Random isotopes in a harmonic zincblende lattice: the zero-point energy

Atoms of mass 1 (A) and 2 (B) on an infinite zincblende lattice of A and B atoms move in three dimensions. A spring along the unit vector d costs ½K(d·(x_i − x_j))², with K = 2 to first neighbours (2 springs per atom) and K = 1 to second neighbours (6 springs per atom). Independently, with probability 3/4, each A atom has its mass multiplied by 9.
Bound the quantum ground-state energy per atom, e, with ħ = 1.

Bounds and ranges, including those in percent, are rounded outwards (lower ends down, upper ends up). Gaps and other percentages come from the printed bounds.

Let ξ = 1 or 1/9 be the factor on an A atom's inverse mass, so that ξ_k = ⟨ξᵏ⟩ = 1/3, 7/27, 61/243, 547/2187. With D the force-constant matrix in mass-weighted coordinates, e = ½ tr √D per atom. This is 3.19378 to 3.19465 if every ξ = 1, and 1.95070 to 1.95190 if every ξ = 1/9. It is jointly concave in the ξ's and, as a trace norm, jointly convex in their square roots. By Jensen's inequality, the uniform crystal with ξ = 1/3 gives e ≤ 2.4026, and that with ξ = 1/4 = ⟨√ξ⟩² gives e ≥ 2.2583. With Φ the force constants, D has the spectrum of D′ = √Φ M⁻¹ √Φ, which is linear in the ξ's. Raising one ξ lowers D′^(−1/2), and with it the slope of e in any other, so e is also concave in the probability. Two pure domains thus give e ≥ 1/4 × 3.19378 + 3/4 × 1.95070 ≥ 2.2614.

At most μ₀ = 3 modes per atom can have ω > 0. The moments μ_k = tr Dᵏ per atom are sums over closed walks on the atoms. Staying has the matrix weight Σ K ddᵀ/m, and stepping along a spring −K ddᵀ/m. Using one A atom j times brings a factor ξ_j:
μ₁ = 5 + 10ξ₁ = 25/3
μ₂ = 109/6 + 8ξ₁ + (200/3)ξ₂ + 6ξ₁² = 6283/162
μ₃ = 5107/72 + 36ξ₁ + 80ξ₂ − 8ξ₁² + (4000/9)ξ₃ + 120ξ₁ξ₂ + 3ξ₁³ = 3933665/17496
μ₄ = 253231/864 + (1400/9)ξ₁ + (1024/3)ξ₂ − (80/9)ξ₁² + (6400/9)ξ₃ − (704/9)ξ₁ξ₂ − (32/3)ξ₁³ + (80000/27)ξ₄ + (3200/3)ξ₁ξ₃ + (1618/3)ξ₂² + 116ξ₁²ξ₂ + (9/2)ξ₁⁴ ≈ 1473.787

Now 2e sums ω over the modes, and μ_k sums ω²ᵏ. By Hölder's inequality, e ≤ ½√(μ₀μ₁) ≤ 2.5000 and e ≥ ½√(μ₁³/μ₂) ≥ 1.9313. Polynomials that are nonnegative for ω ≥ 0 and have no odd power beyond ω, summed over the modes, do better:
(ω − 1)²(ω − 2.5)²(ω² + 7ω + 14.75) = ω⁶ − 17ω⁴ + 138.1875ω² − 214.375ω + 92.1875 ≥ 0, so 428.75e ≤ 92.1875μ₀ + 138.1875μ₁ − 17μ₂ + μ₃, or e ≤ 2.3176.
ω(ω − 1.5)²(ω − 2.5)²(316ω³ + 2528ω² + 7201ω + 7680) = 316ω⁸ − 5597ω⁶ + 36387.25ω⁴ − 129135.9375ω² + 108000ω ≥ 0, so 216000e ≥ 129135.9375μ₁ − 36387.25μ₂ + 5597μ₃ − 316μ₄, or e ≥ 2.1183.

Such polynomials with n double roots need the moments up to μ_2n, and the best roots are Gauss nodes. The moments are exact, from an expansion in the fluctuations of ξ with the listed number of terms.
n | μ_2n/μ_(2n−1) | terms | e ≥ | e ≤ | gap/upper bound | seconds from n − 1 to n
2 | 6.56 | 7658 | 2.134 | 2.315 | 7.8% | 0.03
3 | 7.43 | 93842 | 2.203 | 2.277 | 3.2% | 0.4
4 | 7.85 | 1114330 | 2.2372 | 2.2694 | 1.4% | 5
The moments haven't caught up with the lower bound from uniform crystals, and 2.2614 ≤ e ≤ 2.2694.

The random mixture lies at most 0.36% above two pure domains. At other probabilities, with n = 3 or the domains for the lower bound:
probability | μ₁ | μ₂ | e ≥ | e ≤ | excess over domains
0.1 | 127/9 | 90.519 | 3.0694 (domains) | 3.0795 | at most 0.33%
0.25 | 115/9 | 38017/486 | 2.8830 (domains) | 2.8974 | at most 0.50%
0.5 | 95/9 | 28289/486 | 2.5722 (domains) | 2.5894 | at most 0.67%
0.9 | 7 | 27.414 | 2.0750 (domains) | 2.0881 | at most 0.64%